Building the Kantorovich potential of six electrons on 13 sites of a triangular lattice

A finite lattice model has six electrons, at most one per site. Along two unit vectors at 60°, the sites are A (1,0), B (2,0), C (3,0), D (4,0), E (1,1), F (2,1), G (3,1), H (1,2), J (2,2), K (3,2), L (0,3), M (1,3), P (2,3):

  A B C D
   E F G
    H J K
   L M P

The Coulomb pair energy 36/r is rounded to w = 36, 21, 18, 14, 12, 10, 10 at squared distances r² = 1, 3, 4, 7, 9, 12, 13. The mean occupations are ρ = A 0.2, B 0.4, C 0.4, D 0.2, E 0.6, F 0.8, G 0.6, H 0.6, J 0.6, K 0.4, L 0.4, M 0.4, P 0.4. A plan is a mixture of configurations (lists of occupied sites) with these means, and V is the least mean repulsion of any plan. No quantum state with these occupations has less.

The pair energies are
   B  C  D  E  F  G  H  J  K  L  M  P
A 36 18 12 36 21 14 18 14 10 14 12 10
B    36 18 36 36 21 21 18 14 14 14 12
C       36 21 36 36 18 21 18 12 14 14
D          14 21 36 14 18 21 10 12 14
E             36 18 36 21 14 21 18 14
F                36 36 36 21 18 21 18
G                   21 36 36 14 18 21
H                      36 18 36 36 21
J                         36 21 36 36
K                            14 21 36
L                               36 18
M                                  36

Given any potential u on the sites, call a configuration's repulsion minus its sum of u its net energy. If c is the lowest of the 1716 net energies, averaging gives V ≥ c + Σ u_i ρ_i. Start from u = 0. The lowest configuration is ABDKLP, so V ≥ c = 36 + 12 + 10 + 14 + 10 + 18 + 14 + 14 + 12 + 21 + 10 + 14 + 14 + 36 + 18 = 253.

If every lowest configuration has at most k electrons in a set S, but ρ(S) > k, raising u on S by δ gains δ(ρ(S) − k), until a fuller configuration ties. Each step scans many sets for an S with a large gain. It lists the configurations that are lowest, then one that ties with them soonest and its present net energy.
1. S = BCEFGHJK has ρ = 4.4 but gets 2 from ABDKLP. ACDHKL has 3 there, at 269, so δ = 16. Now u = (0, 16, 16, 0, 16, 16, 16, 16, 16, 16, 0, 0, 0), c = 221, V ≥ 291.4.
2. S = FGHJ has ρ = 2.6 but gets at most 1 from ABDKLP, ACDHKL. ACGHKL has 2 there, at 297 − 16 − 16 − 16 − 16 = 233, so δ = 12. Now u = (0, 16, 16, 0, 16, 28, 28, 28, 28, 16, 0, 0, 0), c = 209, V ≥ 310.6.
3. S = EFGHJLM has ρ = 4 but gets at most 3 from ACDHKL, ACGHKL. ADEGJL has 4 there, at 299 − 16 − 28 − 28 = 227, so δ = 18. Now u = (0, 16, 16, 0, 34, 46, 46, 46, 46, 16, 18, 18, 0), c = 155, V ≥ 328.6.
4. S = ABCDEFHJMP has ρ = 4.6 but gets at most 4 from ACGHKL, ADEGJL, AFGHKL. ADFHKM has 5 there, at 294 − 46 − 46 − 16 − 18 = 168, so δ = 13. Now u = (13, 29, 29, 13, 47, 59, 46, 59, 59, 16, 18, 31, 13), c = 103, V ≥ 336.4.
5. S = BCEFGHJKMP has ρ = 5.2 but gets at most 4 from ADEGJL, ADFHKM. ACEGJM has 5 there, at 333 − 13 − 29 − 47 − 46 − 59 − 31 = 108, so δ = 5. Now u = (13, 34, 34, 13, 52, 64, 51, 64, 64, 21, 18, 36, 18), c = 83, V ≥ 342.4.
6. S = FGJK has ρ = 2.4 but gets at most 2 from ACEGJM, ADFHKM, BDEGHM. AFGHKM has 3 there, at 339 − 13 − 64 − 51 − 64 − 21 − 36 = 90, so δ = 7. Now u = (13, 34, 34, 13, 52, 71, 58, 64, 71, 28, 18, 36, 18), c = 69, V ≥ 345.2.
7. S = BF has ρ = 1.2 but gets at most 1 from ACEGJM, ADFHKM, AFGHKM, DEFJKL. BDEFJM has 2 there, at 355 − 34 − 13 − 52 − 71 − 71 − 36 = 78, so δ = 9. Now u = (13, 43, 34, 13, 52, 80, 58, 64, 71, 28, 18, 36, 18), c = 60, V ≥ 347.
8. S = CEFHP has ρ = 2.8 but gets 2 from ADFHKM, AFGHKM, BDEFJM, BDFHKM, BEFGJL, DEFJKL. BEGHJP has 3 there, at 368 − 43 − 52 − 58 − 64 − 71 − 18 = 62, so δ = 2. Now u = (13, 43, 36, 13, 54, 82, 58, 66, 71, 28, 18, 36, 20), c = 56, V ≥ 348.6.
9. S = CDG has ρ = 1.2 but gets 1 from ADFHKM, AFGHKM, BDEFJM, BDFHKM, BEFGJL, BEGHJP, BFGHLP, DEFJKL. BDEGHJ has 2 there, at 364 − 43 − 13 − 54 − 58 − 66 − 71 = 59, so δ = 3. Now u = (13, 43, 39, 16, 54, 82, 61, 66, 71, 28, 18, 36, 20), c = 53, V ≥ 349.2.
10. S = C has ρ = 0.4 but gets none from ADFHKM, AFGHKM, BDEFJM, BDEGHJ, BDEGJL, BDEGJM, BDFHKM, BEFGJL, BEGHJP, BFGHLP, DEFJKL. ACFHKM has 1 there, at 318 − 13 − 39 − 82 − 66 − 28 − 36 = 54, so δ = 1. Now u = (13, 43, 40, 16, 54, 82, 61, 66, 71, 28, 18, 36, 20), c = 53, V ≥ 349.6.
11. S = CEFGMP has ρ = 3.2 but gets at most 3 from ACFHKM, ADFHKM, AFGHKM, BDEFJM, BDEGHJ, BDEGJL, BDEGJM, BDFHKM, BEFGJL, BEGHJP, BFGHLP, CEFJKL, DEFJKL. BEFGJM has 4 there, at 401 − 43 − 54 − 82 − 61 − 71 − 36 = 54, so δ = 1. Now u = (13, 43, 41, 16, 55, 83, 62, 66, 71, 28, 18, 37, 21), c = 50, V ≥ 349.8.
12. S = CDEFGH has ρ = 3.2 but gets 3 from ACFHKM, AFGHKM, BDEFJM, BDEGJM, BEFGJL, BEFGJM, BEGHJP, BFGHLP, CEFJKL. ADFGHM has 4 there, at 328 − 13 − 16 − 83 − 62 − 66 − 37 = 51, so δ = 1. Now u = (13, 43, 42, 17, 56, 84, 63, 67, 71, 28, 18, 37, 21), c = 47, V ≥ 350.

No set is short now, yet the lowest configurations still can't be mixed into ρ. Maximizing over all potentials at once, a linear program, gives u = (11, 40, 42, 16, 55, 88, 63, 71, 76, 27, 18, 39, 23), c = 40 and V ≥ 350.4. Its lowest configurations do yield a plan, which attains that bound:
probability | configuration | repulsion | sum of u
0.2 | ACFHKM | 318 | 278
0.2 | BEGHJP | 368 | 328
0.2 | BFGHLP | 343 | 303
0.2 | CEFJKL | 346 | 306
0.2 | DEFGJM | 377 | 337
Hence V = 0.2·318 + 0.2·368 + 0.2·343 + 0.2·346 + 0.2·377 = 350.4, which is 61.52 below the mean field, Σ_{i<j} w_ij ρ_i ρ_j = 411.92. Relative to that 61.52, the gap was 158% initially, 35% after step 3, 8.5% after step 6, 2.0% after step 9 and 0.65% after step 12.

Since c doesn't depend on ρ, the same u is a tangent bound for every other density:
charge moved | tangent bound | exact | an optimal plan
0.2 from A to E | 350.4 + 0.2·44 = 359.2 | 359.6 | 0.2 CEFJKL + 0.1 BEFGJM + 0.1 BEGHJP + 0.1 BFGHKM + 0.1 BFGHLP + 0.1 CEFHKM + 0.1 CEGHJM + 0.1 DEFGHP + 0.1 DEFJLP
0.2 from B to M | 350.4 − 0.2·1 = 350.2 | 350.8 | 0.2 ACFHKM + 0.2 BFGHKM + 0.2 CEGHJM + 0.2 DEFJLP + 0.2 EFGJLP
0.4 from K to J | 350.4 + 0.4·49 = 370 | 371 | 0.2 ADFHJP + 0.2 BEFGJM + 0.2 BFGHJL + 0.2 CEFJLP + 0.2 CEGHJM
0.4 from M to K | 350.4 − 0.4·12 = 345.6 | 351 | 0.4 CEFJKL + 0.2 ADFGHP + 0.2 BEGHJK + 0.2 BFGHKP